The binding threshold of a well with an algebraic tail in three dimensions

(a) A particle in three dimensions has H = −∇² + V with V = gP and P = 1/(1 + r²)² − 4/(1 + r²)³ (ħ²/2m = 1). Enclose the coupling g* > 0 above which it has a negative level with angular momentum ℓ = 2.
(b) As in (a), with ℓ = 3.

Bounds are rounded outwards (lower ones down, upper ones up). Gaps and percentages come from the rounded numbers as printed.

(a) Writing ψ = r²Yf(r), with Y a spherical harmonic, makes f a radial function in 7 dimensions, with ∇²f = f″ + 6f′/r and weight r⁶. Put y = 1/(1 + r²) ∈ (0, 1], so that y′ = −2ry², r² = 1/y − 1 and P = y² − 4y³. For real W(r), integrating ‖f′ + Wf‖² by parts gives H = A†A + U, with A = d/dr + W and U = V + div W − W², where div W = W′ + 6W/r. As A†A ≥ 0, H ≥ inf U, and a number lies under U if the difference can be written with no negative term. If U ≥ 0 at some g, nothing binds there or at any smaller g.

At g = 24, W = r(5y + 6y²) has
  div W = 25y + 28y² + 24y³ and W² = 25y + 35y² − 24y³ − 36y⁴
  U = 17y² − 48y³ + 36y⁴ = 36y²(y − 2/3)² + y² ≥ 0
so g* ≥ 24.

Take f = φ = y⁴. Averaging over the normalized φ², ⟨yⁿ⁺¹⟩/⟨yⁿ⟩ = (2n + 9)/(2(n + 8)), so ⟨y⟩ = 9/16, ⟨y²⟩ = 11/32 and ⟨y³⟩ = 143/640. Then
  kinetic = ⟨64y − 64y²⟩ = 36 − 22 = 14
  potential/g = ⟨y² − 4y³⟩ = 11/32 − 143/160 = −11/20
so it binds once g > 14/(11/20) = 280/11, and g* ≤ 280/11 < 25.46.

So 24.00 ≤ g* ≤ 25.46, a gap of 5.8% of g* itself. Numerically (uncertified) g* ≈ 25.064. On the same scale the lower bound misses it by 4.2%, and the upper by 1.6%.

(b) Writing ψ = r³Yf(r), with Y a spherical harmonic, makes f a radial function in 9 dimensions, with ∇²f = f″ + 8f′/r and weight r⁸. For real W(r), integrating ‖f′ + Wf‖² by parts gives H = A†A + U, with A = d/dr + W and U = V + div W − W², where div W = W′ + 8W/r.

At g = 43, W = r(7y + 8y²) has
  div W = 49y + 54y² + 32y³ and W² = 49y + 63y² − 48y³ − 64y⁴
  U = 34y² − 92y³ + 64y⁴ = 64y²(y − 23/32)² + 15y²/16 ≥ 0
so g* ≥ 43.

Take f = φ = y⁶. Averaging over the normalized φ², ⟨yⁿ⁺¹⟩/⟨yⁿ⟩ = (2n + 15)/(2(n + 12)), so ⟨y⟩ = 5/8, ⟨y²⟩ = 85/208 and ⟨y³⟩ = 1615/5824. Then
  kinetic = ⟨144y − 144y²⟩ = 90 − 765/13 = 405/13
  potential/g = ⟨y² − 4y³⟩ = 85/208 − 1615/1456 = −255/364
so it binds once g > (405/13)/(255/364) = 756/17, and g* ≤ 756/17 < 44.48.

So 43.00 ≤ g* ≤ 44.48, a gap of 3.3% of g* itself. Numerically (uncertified) g* ≈ 44.212. On the same scale the lower bound misses it by 2.7%, and the upper by 0.61%.